⁶¹Zn in the f7/2–p3/2 shell model with a surface delta force

⁶¹Zn is modelled as ten protons and eleven neutrons outside an inert ⁴⁰Ca core, in the finite basis of the orbits 0f7/2 and 1p3/2 at ε = 0 and 2.1 MeV. They interact only through the surface delta force −4πA δ(Ω₁₂), with all radial integrals set to 1 and A = 0.4 MeV for pairs of isospin 0 and 0.5 MeV for isospin 1. Bound the ground-state energy E, the lowest of 90 levels.

Bounds are rounded outwards (lower ones down, upper ones up). Gaps come from the printed numbers, and each set of other percentages is rounded to sum to 100%, counting any unlisted rest.

Diagonal elements of the interaction V, in MeV:
f7/2–f7/2, J = 0…7: −2.00, −0.84, −0.48, −0.39, −0.23, −0.38, −0.12, −0.65
f7/2–p3/2, J = 2…5: −0.55, −0.61, −0.05, −1.07 (T = 0) and −1.03, 0, −0.32, 0 (T = 1)
p3/2–p3/2, J = 0…3: −1.00, −0.48, −0.20, −0.48
Between J = 0 pairs in f7/2, p3/2, V ≈ [−2.00, −1.41; −1.41, −1.00].

Average over all determinants of protons (f7/2)⁸ (p3/2)², neutrons (f7/2)⁸ (p3/2)³. Pair counts times means of the unrounded V, isospin 0 then 1, are 36·(−0.5333) + 84·(−0.2857) for f7/2–f7/2, 20·(−0.6000) + 60·(−0.2500) for f7/2–p3/2 and 3.75·(−0.4800) + 6.25·(−0.3333) for p3/2–p3/2. With Σε = 10.5, this centroid gives E ≤ −63.58.

H is the sum over 210 pairs of V + (ε₁ + ε₂)/20, whose lowest eigenvalues, with their (J, T), are at least −2.934 (0, 1), −1.620 (2, 1), −1.361 (5, 0) and −1.357 (3, 0). So E ≥ 210·(−2.934) ≥ −616.14. By Sasaki's bound one pair state holds at most (21 − 1)/2 = 10 pairs, so filling the multiplets gives E ≥ 30·(−2.934) + 150·(−1.620) + 30·(−1.361) ≥ −371.85.

Minimizing ⟨H⟩ over two-body density matrices that obey necessary conditions gives a lower bound. Coupled to good angular momentum, the matrix has 30 entries, with ⟨T²⟩ ≥ 3/4. D, Q and G require ⟨O†O⟩ ≥ 0 for O = aa, a†a† and a†a, and T1 and T2 require ⟨O†O + OO†⟩ ≥ 0 for a†a†a† and a†a†a, in blocks labelled by the rank and isospin of O. Where a row's optimum clearly violates a block not yet imposed, one is named.
conditions | blocks, largest size | E ≥ | gap | violated eigenvalue | time
D | 12, 3 | −615.97 | 27798% | G(1, 0): −17 | 20 ms
DQ | 24, 3 | −68.31 | 139% | G(1, 0): −0.26 | 20 ms
DG | 28, 4 | −69.66 | 207% | Q(0, 1): −0.17 | 30 ms
DQG | 40, 4 | −66.33 | 39% | T2(1/2, 1/2): −0.019 | 40 ms
+T1 | 58, 12 | −66.33 | 39% | T2(1/2, 1/2): −0.019 | 70 ms
+T2 | 79, 34 | −66.20 | 32% | – | 0.3 s
From above, Hartree–Fock (0.2 s) gives −64.40 and diagonalization (90 states, 60 ms) gives −65.56. So −66.20 ≤ E ≤ −65.56 MeV, with the lower bound from the +T2 row, whose own certificate isn't printed. Gaps to that upper bound are shares of 1.98 MeV, the trial state's gain below the centroid.

In the trial state, the DQG certificate's squares make up its gap of 0.77 MeV (G 79%, Q 21%). Of its 16 G blocks, these matter most. Listed, from unrounded values, are the lowest eigenvalue at the DQ optimum, the MeV lost if the block is dropped, its squares' value in the trial state, and the main transitions in its leading square.
block | eigenvalue | loss | value | transitions
(3, 0) | −0.26 | 0.18 | 0.30 | 49% f7/2→f7/2, 36% p3/2→p3/2, 13% p3/2→f7/2
(1, 0) | −0.26 | 0.072 | 0.15 | 100% f7/2→f7/2
(5, 0) | −0.11 | 0.028 | 0.14 | 81% p3/2→f7/2, 11% f7/2→p3/2, 8% f7/2→f7/2

The orbits' occupations (uncertified), and the number of pairs in the fullest J = 0 isotriplet, with I the total spin:
optimum | f7/2 | p3/2 | pairs | ⟨I²⟩
DQ | 15.04 | 5.96 | 4.95 | −22.7
DQG | 15.32 | 5.68 | 3.48 | 0.0
+T1 | 15.32 | 5.68 | 3.48 | 0.0
+T2 | 15.35 | 5.65 | 3.39 | 0.3
Hartree–Fock | 15.67 | 5.33 | 2.88 | 9.8
diagonalization | 15.50 | 5.50 | 3.08 | 3.8
The +T2 optimum is still no state, as an odd number of nucleons has ⟨I²⟩ ≥ 3/4.

The lowest level of each of these spins, with the same H, has these two lower bounds and upper bound:
I | DQG | +T2 | E ≤
1/2 | −66.31 | −66.19 | −64.23
3/2 | −66.26 | −66.05 | −65.56
5/2 | −66.10 | −65.78 | −63.75
7/2 | −65.63 | −65.26 | −64.46
9/2 | −64.89 | −64.53 | −62.06
11/2 | −63.92 | −63.62 | −62.56
13/2 | −62.75 | −62.54 | −61.53
These figures can't order I = 1/2 or 5/2 against I = 3/2. Above the I = 3/2 level, I = 7/2 lies at 0.30 to 1.59, I = 11/2 lies at 1.94 to 3.49 and I = 9/2 lies at 1.03 to 3.99 MeV, and I = 13/2 lies above it too.